Temple and Schur bounds for Fe₂Mn as a triangle

Sites 1, 2 are Fe³⁺ (s = 5/2); site 3 is Mn³⁺ (s = 2). H = Σ J Sᵢ·Sⱼ over 3 bonds (model values, cm⁻¹):
J = 40 on 1–2
J = 30 on 1–3
J = 26 on 2–3
Bound E(S), the lowest energy of total spin S, and find the ground state's spin.

Bounds are rounded outwards (lower ones down, upper ones up), and the terms of Schur's sum are rounded up. Errors and differences come from the printed numbers.

With S(…) summing spins, H is H₀ = 40 S₁·S₂ + 26 S(1,2)·S₃ plus V = 4 S₁·S₃. If S(1,2) has spin a, H₀ has Kambe's levels ε = 7 a(a+1) + 13 S(S+1) − 428. Also 4 S₁·S₃ ≥ −4×2×(5/2 + 1) = −28.

By Weyl, a sector's nth level is at least its nth ε − 28; ρ is this bound for n = 2. Its first Kambe state has ⟨H⟩ = η ≥ E, where each bond of V adds J × projection factors × the dot product of the groups it joins. V's squared elements w to other states follow from 6j symbols, and only nonzero ones are listed. Temple gives E ≥ η − Σw/(ρ − η) if η < ρ. The Schur complement gives E ≥ L if L < ρ and Σ w/(ε − 28 − L) ≤ η − L.

S = 1, 3 multiplets: a = 1 at ε = −388, 2 at −360, 3 at −318.
  η = −388 + 4×(1/2)×(−3) = −394, and ρ = −388.
  To a = 2 at −360: w = 4²×24/5 = 76.8
  Temple: E ≥ −394 − 76.8/6 ≥ −406.80.
  Schur: L = −400.27 works, as 76.8/12.27 ≤ 6.26 ≤ 6.27.

S = 0, 1 multiplet: a = 2 at ε = −386.
  η = −386 + 4×(1/2)×(−6) = −398, which is E.

Diagonalization certifies −396.927 ≤ E(1) ≤ −396.926. Errors from that upper end, relative to η − E ≈ −394 + 396.926 = 2.926, with Schur and Ritz keeping the lowest Kambe states exactly:
  Weyl: ≥ −416 (652%)
  Temple: ≥ −406.80 (337%)
  1 state: ≥ −400.27 (114%), ≤ −394 (100%)
  2 states: ≥ −396.944 (0.62%), ≤ −396.859 (2.3%)
Second-order perturbation theory, −394 − 76.8/28 ≈ −396.74, is too high by 6.4% of η − E.

For other spins Weyl gives E(2) ≥ −378 from a = 0, E(3) ≥ −286 from a = 1, E(4) ≥ −154 from a = 2, and no less for the rest. So S = 0 is lowest, by between −396.927 + 398 = 1.073 and −396.926 + 398 = 1.074 cm⁻¹.